Sharing the field among bonds: the XYZ model in a field on a graph of six sites and seven bonds

Each site has a spin ½ with Pauli matrices X, Y, Z, and a string is a product of these. Enclose the lowest eigenvalue E₀ of
  (a) H = −5X₁X₂ − Y₁Y₂ − 3X₂X₃ − Y₂Y₃ − 5X₃X₄ − 2Y₃Y₄ − Z₃Z₄ − 5X₃X₅ − 2Y₃Y₅ − Z₃Z₅ − 4X₄X₅ − Y₄Y₅ − Z₄Z₅ − 5X₄X₆ − Y₄Y₆ − 5X₅X₆ − Y₅Y₆ − 4Z₁ − 4Z₂ − 3Z₃ − 4Z₄ − 4Z₅ − 4Z₆
  (b) H = −2X₁X₂ − 2Y₁Y₂ − Z₁Z₂ − 3X₂X₃ − 2Y₂Y₃ − 3X₃X₄ − 2Y₃Y₄ − Z₃Z₄ − 3X₃X₅ − 2Y₃Y₅ − Z₃Z₅ − 5X₄X₅ − Y₄Y₅ − 3X₄X₆ − Y₄Y₆ − Z₄Z₆ − 3X₅X₆ − Y₅Y₆ − Z₅Z₆ − 4Z₁ − 2Z₂ − 2Z₃ − 2Z₄ − 2Z₅ − 2Z₆

Bounds are rounded outwards (lower ones down, upper ones up). Percentages come from the rounded numbers as printed.

(a) Giving each term its own lowest eigenvalue, E₀ ≥ −67. On one bond, ZZ = q = ±1 is conserved, so YY = −qXX and the second Z is q times the first. That leaves two anticommuting strings, so xXX + yYY + zZZ with fields −b and −b′ has the lowest level qz − √((x − qy)² + (b + qb′)²), listed below for q = 1 and then −1. Each site's field may be divided among its bonds so as to raise the total. Split H into the left sides of
  −5X₁X₂ − Y₁Y₂ − 4Z₁ − (3/2)Z₂ ≥ min(−√(4² + (11/2)²), −√(6² + (5/2)²)) = −√185/2
  −3X₂X₃ − Y₂Y₃ − (5/2)Z₂ − Z₃ ≥ min(−√(2² + (7/2)²), −√(4² + (3/2)²)) = −√73/2
  −5X₃X₄ − 2Y₃Y₄ − Z₃Z₄ − Z₃ − (3/2)Z₄ ≥ min(−1 − √(3² + (5/2)²), 1 − √(7² + (1/2)²)) = 1 − √197/2
  −5X₃X₅ − 2Y₃Y₅ − Z₃Z₅ − Z₃ − (3/2)Z₅ ≥ 1 − √197/2
  −4X₄X₅ − Y₄Y₅ − Z₄Z₅ ≥ min(−1 − √(3² + 0²), 1 − √(5² + 0²)) = −4
  −5X₄X₆ − Y₄Y₆ − (5/2)Z₄ − 2Z₆ ≥ min(−√(4² + (9/2)²), −√(6² + (1/2)²)) = −√145/2
  −5X₅X₆ − Y₅Y₆ − (5/2)Z₅ − 2Z₆ ≥ −√145/2
So E₀ ≥ −2 − √73/2 − √145 − √185/2 − √197 ≥ −39.1501.

For an upper bound, take these blocks side by side (unnormalized, with Z = 1 on ↑):
  4|↑↑⟩ − 2|↑↓⟩ − |↓↑⟩ + |↓↓⟩ on sites 1 and 2, with ⟨Z₁⟩ = 9/11, ⟨X₂⟩ = −9/11, ⟨Y₂⟩ = 0, ⟨Z₂⟩ = ⟨X₁X₂⟩ = 6/11, ⟨Y₁Y₂⟩ = −2/11
  4|↑↑⟩ − 3|↑↓⟩ − 3|↓↑⟩ + 2|↓↓⟩ on sites 3 and 5, with ⟨X₃⟩ = ⟨X₅⟩ = −18/19, ⟨Y₃⟩ = ⟨Y₅⟩ = 0, ⟨Z₃⟩ = ⟨Z₅⟩ = 6/19, ⟨X₃X₅⟩ = 17/19, ⟨Y₃Y₅⟩ = ⟨Z₃Z₅⟩ = 1/19
  4|↑↑⟩ − 3|↑↓⟩ − 3|↓↑⟩ + 2|↓↓⟩ on sites 4 and 6, with ⟨X₄⟩ = ⟨X₆⟩ = −18/19, ⟨Y₄⟩ = ⟨Y₆⟩ = 0, ⟨Z₄⟩ = ⟨Z₆⟩ = 6/19, ⟨X₄X₆⟩ = 17/19, ⟨Y₄Y₆⟩ = 1/19
A term's mean is the product of its parts' means in the blocks. This gives ⟨H⟩ = −5·(6/11) + 2/11 − 3·(−9/11)·(−18/19) − 5·(−18/19)·(−18/19) − (6/19)·(6/19) − 5·(17/19) − 2·(1/19) − 1/19 − 4·(−18/19)·(−18/19) − (6/19)·(6/19) − 5·(17/19) − 1/19 − 5·(−18/19)·(−18/19) − 4·(9/11) − 4·(6/11) − 3·(6/19) − 4·(6/19) − 4·(6/19) − 4·(6/19) ≤ −36.9846.

Hence −39.1501 ≤ E₀ ≤ −36.9846, a gap of 5.9% of the trial energy's depth below the spectrum's mean (at 0). Numerically (uncertified) E₀ ≈ −37.2316, so the lower bound has 89% of the slack.

(b) Term by term, E₀ ≥ −52. Split H into the left sides of
  −2X₁X₂ − 2Y₁Y₂ − Z₁Z₂ − 4Z₁ ≥ min(−1 − √(0² + 4²), 1 − √(4² + 4²)) = −5
  −3X₂X₃ − 2Y₂Y₃ − 2Z₂ − (3/2)Z₃ ≥ min(−√(1² + (7/2)²), −√(5² + (1/2)²)) = −√101/2
  −3X₃X₄ − 2Y₃Y₄ − Z₃Z₄ ≥ min(−1 − √(1² + 0²), 1 − √(5² + 0²)) = −4
  −3X₃X₅ − 2Y₃Y₅ − Z₃Z₅ − (1/2)Z₃ − (1/2)Z₅ ≥ min(−1 − √(1² + 1²), 1 − √(5² + 0²)) = −4
  −5X₄X₅ − Y₄Y₅ − 2Z₄ − (3/2)Z₅ ≥ min(−√(4² + (7/2)²), −√(6² + (1/2)²)) = −√145/2
  −3X₄X₆ − Y₄Y₆ − Z₄Z₆ − Z₆ ≥ min(−1 − √(2² + 1²), 1 − √(4² + 1²)) = −1 − √5
  −3X₅X₆ − Y₅Y₆ − Z₅Z₆ − Z₆ ≥ −1 − √5
So E₀ ≥ −15 − 2√5 − √101/2 − √145/2 ≥ −30.5179.

For an upper bound, take these blocks side by side:
  5|↑⟩ − |↓⟩ on site 1, with ⟨X₁⟩ = −5/13, ⟨Y₁⟩ = 0, ⟨Z₁⟩ = 12/13
  4|↑↑⟩ − 3|↑↓⟩ − 2|↓↑⟩ + |↓↓⟩ on sites 2 and 3, with ⟨X₂⟩ = −11/15, ⟨Y₂⟩ = ⟨Y₃⟩ = 0, ⟨Z₂⟩ = ⟨X₂X₃⟩ = 2/3, ⟨X₃⟩ = −14/15, ⟨Z₃⟩ = 1/3, ⟨Y₂Y₃⟩ = 2/15
  5|↑↑⟩ − 4|↑↓⟩ − 4|↓↑⟩ + 3|↓↓⟩ on sites 4 and 5, with ⟨X₄⟩ = ⟨X₅⟩ = −32/33, ⟨Y₄⟩ = ⟨Y₅⟩ = 0, ⟨Z₄⟩ = ⟨Z₅⟩ = 8/33, ⟨X₄X₅⟩ = 31/33, ⟨Y₄Y₅⟩ = 1/33
  3|↑⟩ − 2|↓⟩ on site 6, with ⟨X₆⟩ = −12/13, ⟨Y₆⟩ = 0, ⟨Z₆⟩ = 5/13
This gives ⟨H⟩ = −2·(−5/13)·(−11/15) − (12/13)·(2/3) − 3·(2/3) − 2·(2/15) − 3·(−14/15)·(−32/33) − (1/3)·(8/33) − 3·(−14/15)·(−32/33) − (1/3)·(8/33) − 5·(31/33) − 1/33 − 3·(−32/33)·(−12/13) − (8/33)·(5/13) − 3·(−32/33)·(−12/13) − (8/33)·(5/13) − 4·(12/13) − 2·(2/3) − 2·(1/3) − 2·(8/33) − 2·(8/33) − 2·(5/13) ≤ −26.7536.

Hence −30.5179 ≤ E₀ ≤ −26.7536, a gap of 14% of the trial energy's depth below the spectrum's mean (at 0). Numerically E₀ ≈ −27.0717, so the lower bound has 92% of the slack.